A lower bound from overlapping impurity models for a C₂₂H₁₂ hydrocarbon with two pentagons and four hexagons in the Hubbard model

The molecule is C₂₂H₁₂, with the SMILES C1=CC=C2C(=C1)C1=CC=C3C4=CC=CC=C4C4=CC=C2C1=C34. Its 22 carbons, numbered in that order, have one π orbital each, and the 27 bonds are 1–2–3–4–5–6, 7–8–…–22, 1–6, 4–20, 5–7, 7–21, 10–22, 11–16 and 17–22. The Hamiltonian is H = −t Σ hᵢⱼ + U Σ nᵢ↑nᵢ↓, where hᵢⱼ = Σσ (c†ᵢσ cⱼσ + h.c.) hops along a bond. Here t = 1 and U = 1, so energies are in units of t.

We bound E₀, the lowest energy of this finite lattice model with 22 π electrons, by writing H as small impurity models plus free electrons.

Bounds are rounded outwards (lower ones down, upper ones up). Gaps and their percentages come from the printed numbers.

The Hückel levels are −2.660, −2.332, −1.855, −1.775, −1.521, −1.303, −1 (three times), −0.618, −0.580, 0.186, 0.855, 1 (three times), 1.360, 1.618, 1.660, 2.228, 2.303 and 2.432, so 22 free electrons close a shell below a gap of 0.766. The best determinant found gives −25.780 and a matrix-product state of bond dimension 320 gives E₀ ≤ −26.106. The difference, 0.326, serves as the correlation energy.

Let P be the spin-summed density matrix of free electrons at a temperature τ. For τ = 0.3, the best of seven tried for single atoms, the chemical potential is −0.07 and the occupations, each rounded from its full value, are over 1.99 (×2), 1.99 (×2), 1.98, 1.97, 1.92 (×3), 1.73, 1.70, 0.60, 0.09, 0.06 (×3), 0.02, 0.01 (×2) and under 0.01 (×3). In P, atom i is tied to just one other orbital, its bath fᵢ ∝ Σ Pᵢⱼcⱼ over j ≠ i. Since n↑n↓ = 0.5(n − 1)² + 0.5(n − 1), we take from H, for each atom, the two-orbital piece 0.5(nᵢ − 1)² − vΣσ(c†ᵢσfᵢσ + h.c.) + a(nᵢ − 1) + b(Σσ f†ᵢσfᵢσ − 1), with fᵢ normalized. What remains has no interaction, and the lowest energies of all the parts add up to a lower bound, although the fᵢ overlap. A piece's lowest energy is taken over all electron numbers. Below, fᵢ is row i of 100P, rounded and without its smallest entries, for the first of the equivalent atoms; v, a and b are tuned; and the slack is the piece's mean in the symmetry-averaged trial state less its bound.

atoms | fᵢ ∝ | v | a | b | energy ≥ | slack
1, 2, 13, 14 | 65c₆ + 62c₂ − 23c₄ − 7c₇ + 7c₁₉ + 5c₂₁ − 3c₁₇ | 0.37 | 0.31 | 0.34 | −0.5314 | 0.023
3, 6, 12, 15 | 65c₂ + 58c₄ − 26c₆ − 12c₁₉ − 9c₂₁ + 6c₁₇ − 5c₇ | 0.39 | 0.34 | 0.34 | −0.5691 | 0.021
4, 5, 11, 16 | 58c₃ + 51c₅ + 44c₂₀ − 23c₁ − 10c₈ − 7c₇ − 7c₁₈ − 7c₂₁ + 4c₁₀ − 4c₂₂ + 3c₉ | 0.43 | 0.38 | 0.4 | −0.6458 | 0.024
7, 10, 17, 20 | 58c₈ + 50c₂₁ + 44c₅ − 19c₁₀ − 8c₁₉ − 7c₁ − 7c₄ + 6c₁₂ − 5c₃ − 5c₂₀ + 4c₁₆ − 3c₁₄ | 0.39 | 0.36 | 0.36 | −0.5733 | 0.032
8, 9, 18, 19 | 65c₉ + 58c₇ − 20c₂₂ − 12c₆ − 10c₄ + 8c₁₈ − 8c₂₀ + 7c₂ − 7c₁₁ + 3c₁₆ | 0.38 | 0.38 | 0.32 | −0.5513 | 0.022
21, 22 | 53c₂₂ + 50c₇ + 50c₂₀ − 20c₉ − 20c₁₈ − 9c₃ − 9c₆ − 7c₄ − 7c₅ + 5c₁ + 5c₂ − 4c₁₁ − 4c₁₆ | 0.43 | 0.35 | 0.42 | −0.6509 | 0.028

The 22 pieces add up to at least −12.7854. H's one-body matrix less theirs has eigenvalues e = −2.584, −2.251, −1.763, −1.705, −1.435, −1.221, −0.935, −0.921, −0.913, −0.576, −0.551, −0.547, −0.546, −0.517, −0.466 (twice), −0.211, −0.009, 0.073, 0.552, 0.629 and 0.706, and the remainder is Σ e(n − 1) over those orbitals. With 22 electrons Σ e(n − 1) is at least −14.054, so E₀ ≥ −14.054 − 12.7854 = −26.8394. The 22 pieces' slacks add up to 0.544, which is 74% of the 0.7334 between this and the upper bound. The pieces take so much hopping that the gap at the Fermi level shrinks from 0.766 to almost nothing in the remainder.

With P unrounded, τ sets how far the baths reach. A piece can also be a bond with its baths (orthogonalized to it and each other), any one-body terms and tuned shares of U. Each bound is found and verified in about 0.2 s for atoms and 1 s for bonds, and gaps are shares of the correlation energy.

τ | neighbours' share of Σ Pᵢⱼ², i ≠ j | E₀ ≥ from 22 atoms | gap | E₀ ≥ from 27 bonds | gap
0.1 | 85% | −27.050 | 290% | −26.372 | 82%
0.2 | 88% | −26.867 | 233% | −26.402 | 91%
0.3 | 90% | −26.760 | 201% | −26.423 | 97%
0.5 | 95% | −26.920 | 250% | −26.454 | 107%
0.7 | 97% | −27.190 | 333% | −26.518 | 126%
1 | 99% | −27.488 | 424% | −26.598 | 151%
2 | 99.9% | −27.827 | 528% | −26.703 | 183%

At τ = 0.1, the 42 connected triples with their baths (up to six orbitals, 52 s) give E₀ ≥ −26.203, a gap of 30%. Without baths, the bounds and gaps are −31.260 (1581%) for atoms, −29.995 (1193%) for bonds, −28.320 (679%) for triples and −27.345 (380%) for connected sets of four. At best, −26.203 ≤ E₀ ≤ −26.106. At other U, the best of those temperatures give:

U | best determinant | E₀ ≤ | τ | E₀ ≥ from atoms | gap | τ | E₀ ≥ from bonds | gap
2 | −20.278 | −21.627 | 0.5 | −23.422 | 133% | 0.7 | −22.424 | 59%
4 | −11.794 | −14.850 | 1 | −18.433 | 117% | 1 | −16.305 | 48%
8 | −6.151 | −8.311 | 2 | −12.084 | 175% | 2 | −9.685 | 64%